Casimir bounds for Fe₄ as a butterfly

All 4 sites are Fe³⁺ (s = 5/2). H = Σ J Sᵢ·Sⱼ over 5 bonds (model values, cm⁻¹):
J = 60 on 1–3, 1–4, 2–3, 2–4
J = 10 on 1–2
Bound E₀, the lowest of its 1296 energies, by splitting H into solvable pieces.

Bounds are rounded outwards (lower ones down, upper ones up). Gaps come from the printed bounds.

If H is a sum of pieces, E₀ is at least the sum of their lowest eigenvalues. S(A) sums the spins on the sites A, so S(A)² = Σ s(s+1) + 2Σ Sᵢ·Sⱼ. Two such spins of sizes a and b, coupled to c (written a ⊗ b → c), have S(A)·S(B) = [c(c+1) − a(a+1) − b(b+1)]/2. Images are under the 4 symmetries generated by (3 4) and (1 2).

Minimizing each bond, E₀ ≥ −10×(5/2)×(5/2 + 1) − 4×60×(5/2)×(5/2 + 1) = −2187.5. That would need S₁·S(2,3,4) = −3×8.75 = −26.25, below its minimum −21.25.

A star is a site with some of its neighbours. A linear program shares the couplings among stars:
  5 S₁·S(2,3,4) ≥ −5×(5/2)×(15/2 + 1) = −106.25; likewise S₂·S(1,3,4)
  55 S₁·S(3,4) ≥ −55×(5/2)×(5 + 1) = −825; likewise S₂·S(3,4)
Pairs in several pieces get their full J: 2×5 = 10 on 1–2; 55 + 5 = 60 on 1–3 (and pairs equivalent by symmetry). So E₀ ≥ −2×106.25 − 2×825 = −1862.5. No weights do better: ⟨Sᵢ·Sⱼ⟩ = −6.25 on 1–2; −7.5 on 1–3, 1–4, 2–3, 2–4 obeys all such inequalities at this energy. But it makes S(1,2,3)² = 26.25 + 2×(−6.25 − 2×7.5) = −16.25, below its minimum 0.75.

Adding triangles:
  2.5 S(1,2,3)² ≥ 2.5×(1/2)×(3/2) = 1.875; likewise S(1,2,4)²
  55 S₃·S(1,2) ≥ −55×(5/2)×(5 + 1) = −825; likewise S₄·S(1,2)
Pairs in several pieces get their full J: 2×5 = 10 on 1–2; 55 + 5 = 60 on 1–3 (and pairs equivalent by symmetry). Subtract the squares' s(s+1) terms, 15×8.75 = 131.25. So E₀ ≥ 2×1.875 − 2×825 − 131.25 = −1777.5. Bicliques such as S(1,2)·S(3,4) gain nothing.

S(A)², S(B)² and S(A)·S(B) commute, so mixed pieces are solvable too, bonded or not:
  60 S(1,2)·S(3,4) + 5 S(1,2)² is least at 5 ⊗ 5 → 0: 60×(−30) + 5×30 = −1650
Subtract the squares' s(s+1) terms, 10×8.75 = 87.5. So E₀ ≥ −1650 − 87.5 = −1737.5.

Any state's mean energy bounds E₀ from above. A collinear state with 3, 4 down frustrates 1–2 and gives −4×375 + 62.5 = −1437.5. In a coupled state Sᵢ acts as gᵢS(A) (projection theorem), with g = 1 at first. Joining A to B adds the energy K times the product S(A)·S(B), where K = Σ J gᵢgⱼ over the bonds between them:
  Align S(1,2) to 5: g = 1/2, inner bonds 10×6.25 = 62.5.
  Align S(3,4) to 5: g = 1/2.
  S(1,2) with S(3,4), 5 ⊗ 5 → 0: product (0 − 30 − 30)/2 = −30, K = 4×60×(1/2)×(1/2) = 60, energy −1800.
So E₀ ≤ 62.5 − 1800 = −1737.5, with S = 0.

method | certified E₀ | relative gap to −1737.5
5 bonds | ≥ −2187.5 | 26%
+ 10 stars | ≥ −1862.5 | 7.2%
+ 2 triangles | ≥ −1777.5 | 2.3%
+ 1 biclique | ≥ −1777.5 | 2.3%
1 piece as above | ≥ −1737.5 | 0
SDP, ⟨O†O⟩ ≥ 0 for O linear in the spins (3 moments, <0.1 s) | ≥ −2012.6 | 16%
SDP, O quadratic (12 moments, <0.1 s) | ≥ −1737.501 | <0.001%
collinear | ≤ −1437.5 | 17%
coupled | ≤ −1737.5 | 0

The bounds meet: E₀ = −1737.5 cm⁻¹ exactly, and the coupled state minimizes every piece of the last split at once.